Cutting planes from counting electrons and coupling spins: 8 electrons in 7 orbitals of acetylene beside the allyl anion, 3.40 Å apart

Acetylene beside the allyl anion, stacked in parallel 3.40 Å apart (atoms 1 to 4 are the first one's). Bond lengths in Å: C1–C2 1.19; C5–C6, C6–C7 1.37; C5–H8 1.08. We keep 8 electrons in 7 localized RHF/6-31G orbitals, and freeze the other 30. Filled in the mean field: 1 = σ(C5–H8), 2 = π(C1–C2), 3 = π(C5–C6), 4 = π(C6–C7). Empty: 5 = πx*(C5–C6–C7), 6 = π*(C1–C2), 7 = σ*(C5–H8).

H = Σ h_pq E_pq + ½ Σ (pq|rs)(E_pq E_rs − δ_qr E_ps), where E_pq = a_p†a_q + b_p†b_q, and a and b annihilate up and down electrons. Our bounds are for this finite model, defined by these rounded integrals, with h_pq = h_qp, (pq|rs) = (qp|rs) = (rs|pq) and all others zero. Repulsion integrals under 2 were replaced by their mean field. All energies are in millihartree.
h11 = −2559, h22 = −1604, h33 = −2118, h44 = −1744, h55 = −1687, h66 = −1241, h77 = −1690, h12 = −1, h13 = 14, h15 = 9, h16 = −2, h17 = −194, h23 = −2, h24 = −2, h25 = −3, h26 = 16, h34 = −96, h35 = −118, h37 = 4, h45 = 133, h57 = 4
(11|11) = 674, (11|22) = 137, (11|33) = 407, (11|44) = 205, (11|55) = 305, (11|66) = 137, (11|77) = 635, (22|22) = 474, (22|33) = 150, (22|44) = 150, (22|55) = 149, (22|66) = 483, (22|77) = 136, (33|33) = 456, (33|44) = 254, (33|55) = 381, (33|66) = 150, (33|77) = 416, (44|44) = 456, (44|55) = 381, (44|66) = 150, (44|77) = 206, (55|55) = 466, (55|66) = 148, (55|77) = 315, (66|66) = 516, (66|77) = 136, (77|77) = 646
(13|13) = 28, (15|15) = 12, (17|17) = 156, (26|26) = 140, (34|34) = 16, (35|35) = 89, (37|37) = 19, (45|45) = 89, (57|57) = 10
(11|16) = 2, (11|17) = −3, (11|26) = −8, (11|34) = −11, (11|35) = 95, (11|45) = −41, (22|13) = −7, (22|15) = −4, (22|17) = 4, (22|25) = 3, (22|35) = −3, (22|37) = −2, (22|45) = −3, (22|57) = −2, (33|17) = 86, (33|26) = −8, (33|34) = 9, (33|35) = 57, (33|45) = −66, (44|17) = 18, (44|26) = 8, (44|34) = 9, (44|35) = −66, (44|45) = 57, (55|17) = 58, (55|25) = −2, (55|34) = 33, (55|35) = −48, (55|45) = −48, (66|13) = −7, (66|15) = −4, (66|17) = 4, (66|25) = 3, (66|35) = −3, (66|37) = −2, (66|45) = −3, (66|57) = −2, (77|16) = 2, (77|17) = 2, (77|26) = −8, (77|34) = −10, (77|35) = 96, (77|45) = −45
(13|14) = −5, (13|15) = 18, (13|37) = 19, (13|47) = −3, (13|57) = 14, (14|15) = −3, (14|37) = −3, (14|57) = −2, (15|37) = 13, (15|47) = −2, (15|57) = 9, (17|34) = −2, (17|35) = 31, (17|45) = −16, (26|35) = −4, (26|45) = 4, (26|56) = 2, (34|35) = −27, (34|45) = −27, (35|45) = 6, (37|47) = −3, (37|57) = 13, (47|57) = −2

How far can a lower bound on the energy E of the lowest singlet be raised by linear inequalities that can be derived by hand, with no new matrix conditions? The variational 2-RDM (two-electron reduced density matrix) lower bound, or bootstrap, is a semidefinite program. Its unknowns are the one- and two-body moments (expectation values), and it minimizes ⟨H⟩ under conditions that the true state meets. The moments that it finds, the minimizer, need not be those of any state. They can be taken real, and averaged over spin rotations. We start with the sum rules ⟨N⟩ = 8, ⟨E_pq N⟩ = 8⟨E_pq⟩ and ⟨S²⟩ = 0, and with ⟨O†O⟩ ≥ 0 for every O that removes two electrons (the P condition), adds two (Q) or moves one (G). At each step we try several further conditions, and keep the cheapest that gains at least three quarters as much as the best.

For orbital 1, say, n1 = E11, m1 = 2 − n1, S1 is its spin, and z1, s1 and d1 project on zero, single and double occupation. A configuration lists the number of electrons in each orbital. The upper bound comes from a trial state, here the lowest singlet eigenvector, at −8925.513. Its main configurations, with their weights rounded down, are 2222000 93.9%, 2022020 2.9%, 2220200 0.99%, 2202200 0.99%, 0222002 0.70%, 1212101 0.14%. Numbers are computed in floating point unless they are called proved. Proved bounds are rounded outwards. Unproved energies and gains can be off by 1 in their last digit, as we round them so that they add up. Working uses the printed numbers, an expectation value given without working uses the unrounded moments, and a 0 may be a small number rounded.

Step 1. P, Q and G give −8927.618, which leaves a gap of 2.105. We show a few of the moments, rounded, in units of 10⁻⁴. We mostly pick ones that differ a lot from the trial state's, or that a test below depends on.
moment | meaning | trial state | minimizer
d7 | σ*(C5–H8) doubly occupied | 76 | 89
m2n5 | holes in π(C1–C2) times electrons in πx*(C5–C6–C7) | 28 | 836
m3n5 | holes in π(C5–C6) times electrons in πx*(C5–C6–C7) | 437 | 508
m3n7 | holes in π(C5–C6) times electrons in σ*(C5–H8) | 25 | 103
m4n5 | holes in π(C6–C7) times electrons in πx*(C5–C6–C7) | 426 | 484
n5n6 | electrons in πx*(C5–C6–C7) times electrons in π*(C1–C2) | 28 | 887
E53² | a pair from π(C5–C6) to πx*(C5–C6–C7) | −2009 | −2124
Against the trial state, the minimizer changes the terms of H that move no electrons by +2.30. Among the others, it saves most on moving a pair from π(C5–C6) to πx*(C5–C6–C7) (−1.02), then a pair from π(C6–C7) to πx*(C5–C6–C7) (−1.01), then a pair from σ(C5–H8) to σ*(C5–H8) (−0.88).
With K = n5 + n6 + n7 electrons excited, ⟨K(K − 1)⟩/⟨K⟩ would be 1 for double excitations alone. It is 1.07 in the trial state and 2.48 in the minimizer, whose excitations come in larger bunches.

To find the numbered tests, we scan thousands of simple inequalities at the minimizer, and pick a few that it breaks, favouring short ones with a large estimated gain.

(1) X = m3 + m4 − n5, or 4 less the electrons in π(C5–C6), π(C6–C7) and πx*(C5–C6–C7), takes integer values, so X² ≥ X.
⟨X⟩ = ⟨m3 + m4 − n5⟩ = 261 + 246 − 480 = 27
⟨X²⟩ = ⟨m3 + m4 + n5 + 2 z3 + 2 z4 + 2 d5 + 2 m3m4 − 2 m3n5 − 2 m4n5⟩ = 261 + 246 + 480 + 2(123) + 2(118) + 2(226) + 2(39) − 2(508) − 2(484) = 15
⟨½X(X − 1)⟩ = ½(15) − ½(27) = −6, which is impossible. The trial state gives 2.2. Mixing in 6/8.2 ≈ 73% of the trial state would repair it, so alone it can close at most that much of the gap.

(2) The spin of π(C5–C6) can couple to σ*(C5–H8) only while that holds one electron, and S3·S7 is −¾ in a singlet and ¼ in a triplet. So S3·S7 ≤ ¼ s7.
⟨¼ s7 − S3·S7⟩ = ¼(10) − 7 = −4.5, which is impossible. The trial state gives 1.8. So alone it can close at most 4.5/6.3 ≈ 71% of the gap.

(3) An odd number of electrons in σ(C5–H8), π(C5–C6) and σ*(C5–H8) leaves a net spin. With Y = m1 + m3 − n7 − 1 and T = S1 + S3 + S7, Y + 2Tz is odd, so its square is at least 1, and averaging over rotations gives 3Y² + 4T² ≥ 3.
⟨Y²⟩ = ⟨1 − m1 − m3 + 3 n7 + 2 z1 + 2 z3 + 2 d7 + 2 m1m3 − 2 m1n7 − 2 m3n7⟩ = 10000 − 179 − 261 + 3(188) + 2(81) + 2(123) + 2(89) + 2(52) − 2(347) − 2(103) = 9914
⟨T²⟩ = ⟨¾ s1 + ¾ s3 + ¾ s7 + 2 S1·S3 + 2 S1·S7 + 2 S3·S7⟩ = ¾(17) + ¾(16) + ¾(10) + 2(−8) + 2(−7) + 2(7) = 16.25
⟨3Y² + 4T² − 3⟩ = 3(9914) + 4(16.25) − 30000 = −193, which is impossible. The trial state gives 4.5.

A condition's cost is its number of Lagrange multipliers: one for an equation or inequality, and r(r + 1)/2 for each spin block with r rows, which makes 3724 for P, Q and G. Its gain is the rise in the bound when we add it and solve again.
condition | cost | gain
(1) alone | 1 | 0.039
(2) alone | 1 | 0.044
(3) alone | 1 | 0.102
(1), (2) and (3) | 3 | 0.198
(1) for every choice of orbitals | 35 | 0.039
(3) for every choice of orbitals | 35 | 0.299
(2) for every choice of orbitals | 42 | 0.079
We keep (3) for every choice of orbitals, and the gap falls to 1.806.

Step 2. The unit is now 10⁻⁵.
moment | meaning | trial state | minimizer
d7 | σ*(C5–H8) doubly occupied | 760 | 869
m2n5 | holes in π(C1–C2) times electrons in πx*(C5–C6–C7) | 283 | 7949
m2n6 | holes in π(C1–C2) times electrons in π*(C1–C2) | 12090 | 12187
n5n6 | electrons in πx*(C5–C6–C7) times electrons in π*(C1–C2) | 283 | 8478
E53² | a pair from π(C5–C6) to πx*(C5–C6–C7) | −20090 | −21089
⟨K(K − 1)⟩/⟨K⟩ is 2.46, against 1.07 in the trial state.

(4) An odd number of electrons in π(C1–C2), πx*(C5–C6–C7) and π*(C1–C2) leaves a net spin. With Y = m2 + n5 − n6 − 1 and T = S2 + S5 + S6 + 2 S7, Y + 2Tz is odd, so 3Y² + 4T² ≥ 3.
⟨Y²⟩ = ⟨1 − m2 − n5 + 3 n6 + 2 z2 + 2 d5 + 2 d6 + 2 m2n5 − 2 m2n6 − 2 n5n6⟩ = 100000 − 6093 − 4797 + 3(6319) + 2(3022) + 2(2222) + 2(3015) + 2(7949) − 2(12187) − 2(8478) = 99153
⟨T²⟩ = ⟨¾ s2 + ¾ s5 + ¾ s6 + 3 s7 + 2 S2·S5 + 2 S2·S6 + 4 S2·S7 + 2 S5·S6 + 4 S5·S7 + 4 S6·S7⟩ = ¾(50) + ¾(353) + ¾(290) + 3(120) + 2(37) + 2(0) + 4(−29) + 2(−105) + 4(−92) + 4(−18) ≈ 188
⟨3Y² + 4T² − 3⟩ = 3(99153) + 4(188) − 300000 = −1789, which is impossible. The trial state gives 625. So alone it can close at most 1789/2414 ≈ 74% of the gap.

(5) X = n6 − m2, the electrons in π(C1–C2) and π*(C1–C2) less 2, takes integer values, so X² ≥ X.
⟨X⟩ = ⟨n6 − m2⟩ = 6319 − 6093 = 226
⟨X²⟩ = ⟨m2 + n6 + 2 z2 + 2 d6 − 2 m2n6⟩ = 6093 + 6319 + 2(3022) + 2(3015) − 2(12187) = 112
⟨½X(X − 1)⟩ = ½(112) − ½(226) = −57, which is impossible. The trial state gives 0.1.

(6) W = S5·S7 − 2 S3·S7 vanishes unless σ*(C5–H8) has an unpaired electron. If only orbital 5 has one too, W ≥ −¾, and if only 3 has, W ≥ −½. If both have, W is −¼ in the quartet and ¼ ± ½√7 in the doublets. So, rounding down, W ≥ −(9/8) s7.
⟨(9/8) s7 + S5·S7 − 2 S3·S7⟩ = (9/8)(120) + (−92) − 2(92) = −141, which is impossible. The trial state gives 50. So alone it can close at most 141/191 ≈ 74% of the gap.

condition | cost | gain
(4) alone | 1 | 0.064
(5) alone | 1 | 0.109
(6) alone | 1 | 0.073
(2) alone | 1 | 0.064
(4), (5) and (6) | 3 | 0.180
(5) for every choice of orbitals | 21 | 0.112
(2) for every choice of orbitals | 42 | 0.086
(6) for every choice of orbitals | 210 | 0.073
We keep (4), (5) and (6), and the gap falls to 1.626.

Step 3.
moment | meaning | trial state | minimizer
z1 | σ(C5–H8) empty | 748 | 801
m1n7 | holes in σ(C5–H8) times electrons in σ*(C5–H8) | 3180 | 3452
m2n5 | holes in π(C1–C2) times electrons in πx*(C5–C6–C7) | 283 | 8681
n5n6 | electrons in πx*(C5–C6–C7) times electrons in π*(C1–C2) | 283 | 9067
E71² | a pair from σ(C5–H8) to σ*(C5–H8) | −17185 | −17727
⟨K(K − 1)⟩/⟨K⟩ is 2.61, against 1.07 in the trial state.

(7) X = n7 − m1, the electrons in σ(C5–H8) and σ*(C5–H8) less 2, takes integer values, so X² ≥ X.
⟨X⟩ = ⟨n7 − m1⟩ = 1847 − 1786 = 61
⟨X²⟩ = ⟨m1 + n7 + 2 z1 + 2 d7 − 2 m1n7⟩ = 1786 + 1847 + 2(801) + 2(851) − 2(3452) = 33
⟨½X(X − 1)⟩ = ½(33) − ½(61) = −14, which is impossible. The trial state gives 21.6. So alone it can close at most 14/35.6 ≈ 39% of the gap.

(8) An odd number of electrons in π(C1–C2), πx*(C5–C6–C7) and π*(C1–C2) leaves a net spin. With Y = m2 + n5 − n6 − 1 and T = S2 + S5 + S6, Y + 2Tz is odd, so 3Y² + 4T² ≥ 3.
⟨Y²⟩ = ⟨1 − m2 − n5 + 3 n6 + 2 z2 + 2 d5 + 2 d6 + 2 m2n5 − 2 m2n6 − 2 n5n6⟩ = 100000 − 6057 − 4724 + 3(6222) + 2(3023) + 2(2203) + 2(3017) + 2(8681) − 2(12097) − 2(9067) = 99405
⟨T²⟩ = ⟨¾ s2 + ¾ s5 + ¾ s6 + 2 S2·S5 + 2 S2·S6 + 2 S5·S6⟩ = ¾(12) + ¾(318) + ¾(187) + 2(−4) + 2(−12) + 2(−47) ≈ 262
⟨3Y² + 4T² − 3⟩ = 3(99405) + 4(262) − 300000 = −737, which is impossible. The trial state gives 1.

condition | cost | gain
(7) alone | 1 | 0.011
(8) alone | 1 | 0.025
(2) alone | 1 | 0.012
(7) for every choice of orbitals | 21 | 0.011
(2) for every choice of orbitals | 42 | 0.018
(8) for every choice of orbitals | 105 | 0.042
We keep (8) for every choice of orbitals, and the gap falls to 1.584.

Step 4.
moment | meaning | trial state | minimizer
d7 | σ*(C5–H8) doubly occupied | 760 | 852
m2n5 | holes in π(C1–C2) times electrons in πx*(C5–C6–C7) | 283 | 8745
m4n6 | holes in π(C6–C7) times electrons in π*(C1–C2) | 138 | 4450
n5n6 | electrons in πx*(C5–C6–C7) times electrons in π*(C1–C2) | 283 | 9040
E71² | a pair from σ(C5–H8) to σ*(C5–H8) | −17185 | −17725
Against the trial state, the minimizer changes the terms of H that move no electrons by +2.29. Among the others, it saves most on moving a pair from σ(C5–H8) to σ*(C5–H8) (−0.84), then a pair from π(C6–C7) to πx*(C5–C6–C7) (−0.67), then a pair from π(C5–C6) to πx*(C5–C6–C7) (−0.67).
⟨K(K − 1)⟩/⟨K⟩ is 2.67, against 1.07 in the trial state.

(9) W = S5·S7 − 3 S3·S7 vanishes unless σ*(C5–H8) has an unpaired electron. If only orbital 5 has one too, W ≥ −¾, and if only 3 has, W ≥ −¾. If both have, W is −½ in the quartet and ½ ± ½√13 in the doublets. So, rounding down, W ≥ −(11/8) s7.
⟨(11/8) s7 + S5·S7 − 3 S3·S7⟩ = (11/8)(175) + (−74) − 3(61) ≈ −16.4, which is impossible. The trial state gives 68. So alone it can close at most 16.4/84.4 ≈ 19% of the gap.

(10) An odd number of electrons in π(C1–C2), π(C6–C7) and π*(C1–C2) leaves a net spin. With Y = m2 + m4 − n6 − 1 and T = S2 − S4 + S6, Y + 2Tz is odd, so 3Y² + 4T² ≥ 3.
⟨Y²⟩ = ⟨1 − m2 − m4 + 3 n6 + 2 z2 + 2 z4 + 2 d6 + 2 m2m4 − 2 m2n6 − 2 m4n6⟩ = 100000 − 6056 − 2372 + 3(6207) + 2(3023) + 2(1132) + 2(3017) + 2(4115) − 2(12096) − 2(4450) = 99675
⟨T²⟩ = ⟨¾ s2 + ¾ s4 + ¾ s6 − 2 S2·S4 + 2 S2·S6 − 2 S4·S6⟩ = ¾(11) + ¾(109) + ¾(172) − 2(3) + 2(−11) − 2(22) = 147
⟨3Y² + 4T² − 3⟩ = 3(99675) + 4(147) − 300000 = −387, which is impossible. The trial state gives 1.1.

A triangle inequality says that the probabilities of an occupation pattern on three spin orbitals and of its opposite have a nonnegative sum.
condition | cost | gain
(9) alone | 1 | 0.011
(10) alone | 1 | 0.009
(2) alone | 1 | 0.019
(9) and (10) | 2 | 0.017
(2) for every choice of orbitals | 42 | 0.021
(10) for every choice of orbitals | 105 | 0.009
(9) for every choice of orbitals | 210 | 0.011
all triangle inequalities | 728 | 0.015
We keep (2) alone, and the gap falls to 1.565.

In one more step we solve with 3 conditions, but the one that we would keep narrows the gap by under 1%. We stop without it.

Erdahl's T1 condition is ⟨O†O + OO†⟩ ≥ 0 for any sum O of products of three annihilators. The three-body terms cancel. T2 is like T1, but for products of a creator followed by two annihilators. T2′ extends T2 by letting each of its two squares add its own single annihilators, on any of the same orbitals, to O.
These four additions cost 144, and close 26% of the gap. Leaving out each addition in turn would lose 0.265, 0.089, 0.049 and 0.019. For comparison, P, Q and G would leave 0.249 with all of T1 at a cost of 6958, or 0.013 with all of T2′ at a cost of 74781. On top of all of T2′, our inequalities would add next to nothing.

For the conditions that we kept, the Lagrange multipliers write H as a constant plus terms with nonnegative expectation values (a sum-of-squares certificate, too long to print). Rounding them and the trial state, checking in exact arithmetic and rounding the result outwards proves −8927.079 ≤ E ≤ −8925.512.
Evaluating the certificate in the trial state shows where the remaining gap is, rounded so as to add up: 0.122 in P, 0.264 in Q, 1.015 in G, 0.058 in (3) for every choice of orbitals, 0.020 in (4), (5) and (6), 0.061 in (8) for every choice of orbitals and 0.025 in (2).